Diamagnetism and the Landau bound combined

(a) A particle in the plane has H = Π² + V, where Π = p − A and ħ = 2m = 1. The field curl A is B = 9r/2, and V = r⁴/2. Enclose its lowest energy E₀ over all angular momenta.
(b) As in (a), with V = r⁴.
(c) As in (a), with V = 2r⁴.

Bounds are rounded outwards (lower ones down, upper ones up). Gaps and percentages come from the rounded numbers as printed.

(a) As [Π₁, Π₂] = iB, Π² − B is a square. By the diamagnetic inequality also Π² ≥ div W − W² for any radial field W, with div W = W′ + W/r. Mixing them in shares θ and 1 − θ gives H ≥ U = V + θB + (1 − θ)(div W − W²).

θ = 1 has U = r⁴/2 + 9r/2, and so E₀ ≥ 0.

θ = 0 with W = r²/6 + r has
  U = r⁴/2 + (−r⁴/36 − r³/3 − r² + r/2 + 2) = 17r⁴/36 − r³/3 − r² + r/2 + 2
  U − 31/20 = 17r⁴/36 − r³/3 − r² + r/2 + 9/20 = r(r − 6/5)²(17r/36 + 4/5) + (6/25)(r − 163/120)² + 431/60000 ≥ 0
so E₀ ≥ 31/20 = 1.55.

θ = 1/2 with W = 7r/4 + 1/4 has
  U = r⁴/2 + (1/2)(9r/2) + (1/2)(−49r²/16 − 7r/8 + 55/16 + 1/(4r)) = r⁴/2 − 49r²/32 + 29r/16 + 55/32 + 1/(8r)
  r(U − 161/64) = r⁵/2 − 49r³/32 + 29r²/16 − 51r/64 + 1/8 = (r − 1/2)²[(1/2)r(r − 1/2)² + (r − 21/32)² + 71/1024] + r³/32 ≥ 0
so E₀ ≥ 161/64 > 2.515.

Upper bound. Take A azimuthal, of size 3r²/2. Radial states see the potential 11r⁴/4. The state ψ = e^(−ar²/2) has ⟨rⁿ⁺²⟩/⟨rⁿ⟩ = (n + 2)/(2a), and kinetic energy a. So ⟨H⟩ = a + 11/(2a²), which has a minimum near a = 2.22, and a = 7/3 gives E₀ ≤ 7/3 + 99/98 = 983/294 < 3.344.

So 2.515 ≤ E₀ ≤ 3.344, a gap of 27% of ⟨Π²⟩ (3.09). Numerically (uncertified) E₀ ≈ 3.2852. On the same scale the lower bounds 0.000, 1.550 and 2.515 miss it by 106%, 56% and 25%, and the upper by 1.9%.

(b) θ = 1 has U = r⁴ + 9r/2, and so E₀ ≥ 0.

θ = 0 with W = r²/5 + 6r/5 has
  U = r⁴ + (−r⁴/25 − 12r³/25 − 36r²/25 + 3r/5 + 12/5) = 24r⁴/25 − 12r³/25 − 36r²/25 + 3r/5 + 12/5
  U − 2 = 24r⁴/25 − 12r³/25 − 36r²/25 + 3r/5 + 2/5 = (r − 1)²(24r²/25 + 7r/5 + 2/5) + r³/25 ≥ 0
so E₀ ≥ 2.

θ = 1/2 with W = 11r/5 + 1/10 has
  U = r⁴ + (1/2)(9r/2) + (1/2)(−121r²/25 − 11r/25 + 439/100 + 1/(10r)) = r⁴ − 121r²/50 + 203r/100 + 439/200 + 1/(20r)
  r(U − 701/256) = r⁵ − 121r³/50 + 203r²/100 − 3477r/6400 + 1/20 = (r − 3/4)²[r(r − 1/4)² + 2(r − 1/5)² + r/200 + 3/400] + 1/1280 ≥ 0
so E₀ ≥ 701/256 > 2.73.

Upper bound. Take A azimuthal, of size 3r²/2. Radial states see the potential 13r⁴/4. The state ψ = e^(−ar²/2) has ⟨rⁿ⁺²⟩/⟨rⁿ⟩ = (n + 2)/(2a), and kinetic energy a. So ⟨H⟩ = a + 13/(2a²), which has a minimum near a = 2.35, and a = 5/2 gives E₀ ≤ 5/2 + 26/25 = 177/50 = 3.54.

So 2.73 ≤ E₀ ≤ 3.54, a gap of 26% of ⟨Π²⟩ (3.12). Numerically (uncertified) E₀ ≈ 3.473. On the same scale the lower bounds 0.00, 2.00 and 2.73 miss it by 111%, 47% and 24%, and the upper by 2.1%.

(c) θ = 1 has U = 2r⁴ + 9r/2, and so E₀ ≥ 0.

θ = 0 with W = r²/3 + 4r/3 has
  U = 2r⁴ + (−r⁴/9 − 8r³/9 − 16r²/9 + r + 8/3) = 17r⁴/9 − 8r³/9 − 16r²/9 + r + 8/3
  U − 21/8 = 17r⁴/9 − 8r³/9 − 16r²/9 + r + 1/24 = (r − 3/4)²(17r²/9 + 35r/18 + 2/27) + r²/432 + 5r/288 ≥ 0
so E₀ ≥ 21/8 > 2.62.

θ = 1/2 with W = 5r/2 + 1/10 has
  U = 2r⁴ + (1/2)(9r/2) + (1/2)(−25r²/4 − r/2 + 499/100 + 1/(10r)) = 2r⁴ − 25r²/8 + 2r + 499/200 + 1/(20r)
  r(U − 17/6) = 2r⁵ − 25r³/8 + 2r² − 203r/600 + 1/20 = (r − 2/3)²[(605/1296)(r − 27/55)² + 2r³ + 2851r²/1296] + 197r²/2160 + 83r/5400 ≥ 0
so E₀ ≥ 17/6 > 2.83.

Upper bound. Take A azimuthal, of size 3r²/2. Radial states see the potential 17r⁴/4. The state ψ = e^(−ar²/2) has ⟨rⁿ⁺²⟩/⟨rⁿ⟩ = (n + 2)/(2a), and kinetic energy a. So ⟨H⟩ = a + 17/(2a²), which has a minimum near a = 2.57, and a = 5/2 gives E₀ ≤ 5/2 + 34/25 = 193/50 = 3.86.

So 2.83 ≤ E₀ ≤ 3.86, a gap of 32% of ⟨Π²⟩ (3.20). Numerically (uncertified) E₀ ≈ 3.798. On the same scale the lower bounds 0.00, 2.62 and 2.83 miss it by 119%, 37% and 30%, and the upper by 1.9%.